Exactly solvable pieces for the spin-1/2 Heisenberg model on the triangle-decorated CdSO₄ net, J = (1, 1, 1/3, 1)

Spins 1/2 sit on the infinite CdSO₄ net with an extra site joined to both ends of every bond. Its 3D cell has six sites (A1, A2, B1, B2, C1, C2), and A1(1,0,0) is A1 shifted by (1,0,0) cells. Each cell's twelve bonds form four symmetry classes:
class 1, J₁ = 1: A1–A1(1,0,0), A2–A2(0,1,0) (original bonds, making chains)
class 2, J₂ = 1: A1–B1, A1–B1(−1,0,0), A2–B2, A2–B2(0,1,0) (making chains)
class 3, J₃ = 1/3: A1–A2, A1–A2(0,0,−1) (original bonds, making chains)
class 4, J₄ = 1: A1–C1, A1–C2, A2–C1, A2–C2(0,0,1) (making chains)
H = Σ J Sᵢ·Sⱼ counts each bond once, with ħ = 1. Bound the ground-state energy per site, e.

Decimal bounds are rounded outwards (lower ones down, upper ones up). Gaps and percentages come from the printed numbers.

Let cₖ be the mean of ⟨S·S⟩ over class k. The classes have 1/3, 2/3, 1/3 and 2/3 bonds per site, so e = (1/3)c₁ + (2/3)c₂ + (1/9)c₃ + (2/3)c₄. An operator inequality on a small piece, averaged over its symmetry copies, constrains c₁, c₂, c₃ and c₄ in any state. Minimizing e under such constraints gives a lower bound. A piece's sites are numbered as listed, and a sum of spins shares its letter with its quantum number.

Single bonds allow −3/4 ≤ c₁, c₂, c₃, c₄ ≤ 1/4, so e ≥ −4/3, with the optimum c = (−3/4, −3/4, −3/4, −3/4).

Stars.
(a) On the four-arm star {A1, B1, C1, C2, B1(−1,0,0)}, K = S₂+S₃+S₄+S₅ and T = S₁+K give S₁·K = (1/2)T(T+1) − (1/2)K(K+1) − 3/8, with minimum −3/2 at (K, T) = (2, 3/2) (next −1 at (1, 1/2), then 0 at (0, 1/2)). Its bonds 1–2, 1–5 (class 2) and 1–3, 1–4 (class 4) give 2c₂ + 2c₄ ≥ −3/2, which the last optimum's −3 violates.
(b) On the six-arm star {A1, A2, B1, C1, C2, A2(0,0,−1), B1(−1,0,0)}, K = S₂+…+S₇ and T = S₁+K give S₁·K = (1/2)T(T+1) − (1/2)K(K+1) − 3/8, with minimum −2 at (K, T) = (3, 5/2) (next −3/2 at (2, 3/2), then −1 at (1, 1/2)). Its bonds 1–3, 1–7 (class 2), 1–2, 1–6 (class 3) and 1–4, 1–5 (class 4) give 2c₂ + 2c₃ + 2c₄ ≥ −2, which the last optimum's −9/2 violates.
(c) The six-arm star {A1, B1, C1, C2, A1(1,0,0), A1(−1,0,0), B1(−1,0,0)} has the levels of (b). Its bonds 1–5, 1–6 (class 1), 1–2, 1–7 (class 2) and 1–3, 1–4 (class 4) give 2c₁ + 2c₂ + 2c₄ ≥ −2, which the last optimum's −9/2 violates.
By (a), (b) and (c), e = (1/9)(2c₂ + 2c₄) + (1/18)(2c₂ + 2c₃ + 2c₄) + (1/6)(2c₁ + 2c₂ + 2c₄) ≥ −1/6 − 1/9 − 1/3 = −11/18, now at c = (−1/4, −1/4, −1/4, −1/2).

Simplices.
(d) On the triangle {A1, B1, A1(1,0,0)}, T = S₁+S₂+S₃ gives S₁·S₂ + S₁·S₃ + S₂·S₃ = (1/2)T(T+1) − 9/8, with minimum −3/4 at T = 1/2 (next 3/4 at 3/2). Its bonds 1–3 (class 1) and 1–2, 2–3 (class 2) give c₁ + 2c₂ ≥ −3/4, which the last optimum's −3/4 just meets.
(e) The triangle {A1, A2, C1} has the levels of (d). Its bonds 1–2 (class 3) and 1–3, 2–3 (class 4) give c₃ + 2c₄ ≥ −3/4, which the last optimum's −5/4 violates.
By (a), (c), (d) and (e), e = (1/9)(2c₂ + 2c₄) + (1/9)(2c₁ + 2c₂ + 2c₄) + (1/9)(c₁ + 2c₂) + (1/9)(c₃ + 2c₄) ≥ −1/6 − 2/9 − 1/12 − 1/12 = −5/9, now at c = (−1/4, −1/4, 1/4, −1/2).

Pieces with weighted inner bonds.
(f) On the 7-site piece {A1, B1, B1(−1,0,0), A2, C1, C2, A2(0,0,−1)}, K = S₄+S₅, L = S₆+S₇, M = S₂+S₃+K+L and T = S₁+M give 2S₁·M + S₆·S₇ + S₄·S₅ = T(T+1) − M(M+1) + (1/2)L(L+1) + (1/2)K(K+1) − 9/4, with minimum −7/2 at (K, L, M, T) = (0, 0, 1, 1/2), (0, 1, 2, 3/2) and (1, 1, 3, 5/2) (next −5/2 at (0, 1, 1, 1/2) and (1, 1, 2, 3/2)), up to swapping like groups of sites. Its bonds 1–2, 1–3 (class 2), 1–4, 1–7 (class 3) and 1–5, 1–6, 4–5, 6–7 (class 4), counted with their weights, give 4c₂ + 4c₃ + 6c₄ ≥ −7/2, which the last optimum's −3 satisfies.
(g) The 7-site piece {A1, C1, C2, B1, A1(1,0,0), A1(−1,0,0), B1(−1,0,0)} has the levels of (f). Its bonds 1–5, 1–6 (class 1), 1–4, 1–7, 4–5, 6–7 (class 2) and 1–2, 1–3 (class 4), counted with their weights, give 4c₁ + 6c₂ + 4c₄ ≥ −7/2, which the last optimum's −9/2 violates.
By (a), (e), (f) and (g), e = (7/108)(2c₂ + 2c₄) + (2/27)(c₃ + 2c₄) + (1/108)(4c₂ + 4c₃ + 6c₄) + (1/12)(4c₁ + 6c₂ + 4c₄) ≥ −7/72 − 1/18 − 7/216 − 7/24 = −103/216, now at c = (1/24, −1/3, 1/12, −5/12).

Trial states give upper bounds.
Point the spins in a plane, with A1 at 0°, A2 at 0°, B1 at 120°, B2 at 120°, C1 at 180°, C2 at 180°, and turn them by 240°, 120° and 0° per cell along the three axes. Then c₁ = (1/4)cos 120°, c₂ = (1/4)cos 120°, c₃ = (1/4)cos 0° and c₄ = (1/4)cos 180°, so e ≤ −19/72 < −0.2638.
Put B1, B2, C1 and C2 down and A1 and A2 up in every cell. Then 0 of 2, 4 of 4, 0 of 2 and 4 of 4 bonds are antiparallel, so c = (1/4, −1/4, 1/4, −1/4) and e ≤ −2/9 < −0.2222.
On each antiparallel bond, with i up and j down, now apply exp(−2iθ SˣᵢSʸⱼ), and write s = sin θ, u = cos θ. These gates commute, and a partner of spin S shortens a site's mean spin by u^(2S). Summing 2S over a site's partners gives m = 4 (A1, A2) and 2 (B1, B2, C1, C2). With g = uᵐ⁻¹, a gated bond's ⟨S·S⟩ is multiplied by gᵢgⱼ + s(gᵢ + gⱼ), and any other's by u^(2S) for each partner that its ends don't share:
  c₁ = (1/4)u⁶
  c₂ = −(1/4)u⁴ − (1/4)su − (1/4)su³
  c₃ = (1/4)u⁶
  c₄ = −(1/4)u⁴ − (1/4)su − (1/4)su³
At s = 0.45, c ≈ (0.1268, −0.3396, 0.1268, −0.3396) and e ≤ −0.3964.
Or isolate the two-arm stars {A1, B1, C2} and {A2, B2, C1}, repeated in every cell. Rotation-averaged ground states make all other bonds vanish. On {A1, B1, C2}, K = S₂+S₃ and T = S₁+K give S₁·K = (1/2)T(T+1) − (1/2)K(K+1) − 3/8, with minimum −1 at (K, T) = (1, 1/2). So e ≤ (−2 × 1)/6 = −1/3 < −0.3333.

Each row keeps the pieces above it, except in the last column. Gaps run from the exact fractions above to the −0.3964 of the gated state, relative to its magnitude.
pieces added | inequalities kept for these pieces (the strongest for each left side) | e ≥ | gap | e ≥ from these and single bonds
single bonds | 8 | −1.3334 | 236% | −1.3334
stars | 39 | −0.6112 | 54% | −0.6112
simplices | 2 | −0.5556 | 40% | −0.5556
pieces with weighted inner bonds | 55 | −0.4769 | 20% | −0.4931
The last column also rests on:
  2c₁ + 3c₂ + 4c₄ ≥ −11/4, from weights 2 (1–2, 1–3, 1–4, 1–5) and 1 (4–5) on the 5-site piece {A1, C1, C2, B1, A1(1,0,0)}
  for simplices, e = (2/9)(−c₃) + (1/3)(c₁ + 2c₂) + (1/3)(c₃ + 2c₄) ≥ −1/18 − 1/4 − 1/4 = −5/9
  for pieces with weighted inner bonds, e = (1/18)(−c₃) + (1/24)(2c₁ + 3c₂ + 4c₄) + (1/24)(4c₂ + 4c₃ + 6c₄) + (1/16)(4c₁ + 6c₂ + 4c₄) ≥ −1/72 − 11/96 − 7/48 − 7/32 = −71/144
Of the inequalities kept in all rows together, 88 aren't printed above, as no bound in the table needs them.

So −0.4769 ≤ e ≤ −0.3964. The gated state leaves slack 0.1416 in (a), 0.1976 in (e), 0.6112 in (f) and 0.6112 in (g). Multiplied by 7/108, 2/27, 1/108 and 1/12, that is 11%, 18%, 7% and 63% of the gap of 0.0805 (99% in all, owing to rounding). With e ≤ −0.3964, single bonds and the lettered inequalities force c₁ ≥ −0.683; −0.500 ≤ c₂ ≤ 0.205; c₃ ≥ −0.467; −0.500 ≤ c₄ ≤ −0.141.

Varying J₄ alone also uses:
  2c₂ + 2c₃ ≥ −3/2, from equal weights on the four-arm star {A1, A2, B1, A2(0,0,−1), B1(−1,0,0)}
  4c₁ + 6c₂ + 4c₃ ≥ −7/2, from weights 2 (1–2, 1–3, 1–4, 1–5, 1–6, 1–7) and 1 (4–5, 6–7) on the 7-site piece {A1, A2, A2(0,0,−1), B1, A1(1,0,0), A1(−1,0,0), B1(−1,0,0)}
  4c₁ + 6c₂ + 4c₃ + 6c₄ ≥ −4, from weights 2 (1–2, 1–3, 1–4, 1–5, 1–6, 1–7, 1–8, 1–9) and 1 (2–3, 4–5, 6–7, 8–9) on the four-triangle windmill {A1, A2, C1, B1, A1(1,0,0), C2, A2(0,0,−1), A1(−1,0,0), B1(−1,0,0)}
The bound is then a broken line:
J₄ | optimal c | e ≥
0 to 1/4 | (1/12, −5/12, −1/3, −1/12) | −31/108 − (1/18)J₄
1/4 to 5/6 | (1/12, −5/12, 1/24, −1/3) | −53/216 − (2/9)J₄
5/6 to 13/12 | (1/24, −1/3, 1/12, −5/12) | −43/216 − (5/18)J₄
13/12 to 2 | (0, −1/4, 1/4, −1/2) | −5/36 − (1/3)J₄